How low can the lattice energy of rigid-ion CaI₂ be, over all crystal structures?

Ions are modelled as classical hard spheres with central point charges: Ca²⁺ of radius 1 Å and I⁻ of radius 2.2 Å. Two ions that don't overlap have the energy Z_i Z_j/r, with r in Å, so the unit is e²/(4πε₀ Å), about 14.4 eV. The radii only define a model, which needn't reproduce a real compound. Bound E₀, the infimum of the Ewald energy per formula unit over all periodic arrangements with the composition CaI₂, at any density and with any cell.

Bounds are rounded outwards (lower ones down, upper ones up). Gaps and the bounds on M come from the printed energy bounds.

Onsager spreads each charge over its ion's surface. By Newton's theorem no pair energy changes, and the total with the self-energies Z²/(2R) is a nonnegative field energy. So E₀ ≥ −(4/1 + 2/2.2)/2 ≈ −(4 + 0.9091)/2 ≥ −2.455. Shells of like sign may overlap, since that only lowers their repulsion. So the cations' shells can grow by δ if the anions' shrink by δ. The best δ solves 4/(1 + δ)² = 2/(2.2 − δ)², and δ = 0.87 gives E₀ ≥ −(4/1.87 + 2/1.33)/2 ≈ −(2.139 + 1.5038)/2 ≥ −1.822.

The contact distances are Ca–Ca 2, Ca–I 3.2, I–I 4.4, and the radius ratio is 0.45. Each structure type (or its antitype) below has its free parameters tuned within a range and is shrunk until ions touch. Only the lowest six of seven types, and their nearest shells, are listed.
type | I around Ca | touching, to 0.5% | volume (Å³) | E, at most
rutile (c/a = 0.61) | 6 at 3.20, 4 at 5.64 | Ca–I, I–I | 136 | −1.4921
anatase (c/a = 2.11) | 6 at 3.20, 8 at 5.75 | Ca–I, I–I | 138 | −1.4690
CdI₂ (c/a = 1.5) | 6 at 3.20, 6 at 5.64 | Ca–I, I–I | 131 | −1.4034
ideal cristobalite | 4 at 3.20, 12 at 8.05 | Ca–I | 404 | −1.3916
cuprite | 4 at 3.20, 12 at 6.13 | Ca–I | 202 | −1.3882
fluorite | 8 at 3.81, 24 at 7.30 | I–I | 170 | −1.3223
The first is P4₂/mnm with a = 7.644 and c/a = 0.608, Ca at (0, 0, 0), I at (0.296, 0.296, 0).
The rutile type lies 0.3299 above the better smearing bound. No shells overlap in it, so all of that is field energy.

More generally, replace each pair energy by a smooth h_ij(r) that is no larger beyond contact. If the matrix of Fourier transforms ĥ_ij(k) is positive semidefinite, the sum of h over all pairs and self-pairs is a sum of squares over k, so E₀ ≥ −[h_CaCa(0) + 2h_II(0)]/2. A semidefinite program takes h_ij as a Gaussian-smoothed pair energy plus a polynomial in r² times a Gaussian, and interval arithmetic verifies it. Its dual is the relaxed optimum, a set of neighbour shells (uncertified, and counted only above 0.02 neighbours) that no crystal need have. Gaps are relative to the best lattice energy found.
method | I touching Ca | h_CaCa(0), h_II(0) | lower bound | gap | seconds (per Gaussian width)
ionic radii | – | 4.000, 0.455 | −2.455 | 65% | –
shifted radii | – | 2.139, 0.752 | −1.822 | 22% | –
degree 3 | 7.24 | 1.5787, 0.7886 | −1.5780 | 5.8% | 0.2
degree 7 | 6.64 | 1.59245, 0.74284 | −1.5391 | 3.1% | 0.3
degree 15 | 6.57 | 1.5921, 0.7397 | −1.5358 | 2.9% | 0.6
degree 23 | 6.57 | 1.59223, 0.73951 | −1.5357 | 2.9% | 0.7
So −1.5357 ≤ E₀ ≤ −1.4921.

nearest shells | relaxed optimum | rutile type
Ca around Ca | 12.4 at 5.57, 1.23 at 6.75 | 2 at 4.65, 8 at 5.88
I around Ca | 6.57 at 3.20, 16.8 at 5.92 | 6 at 3.20, 4 at 5.64
I around I | 12.2 at 4.40, 11.2 at 6.58 | 1 at 4.41, 8 at 4.53
Without the hard cores between like charges, the bound falls to −1.631, and the optimum has I–I pairs at 3.52.

Write E = −2M/3.2, so that M is the Madelung constant at the contact distance. The rutile type has M ≥ 2.3873, and no arrangement of these ions has M > 2.4572.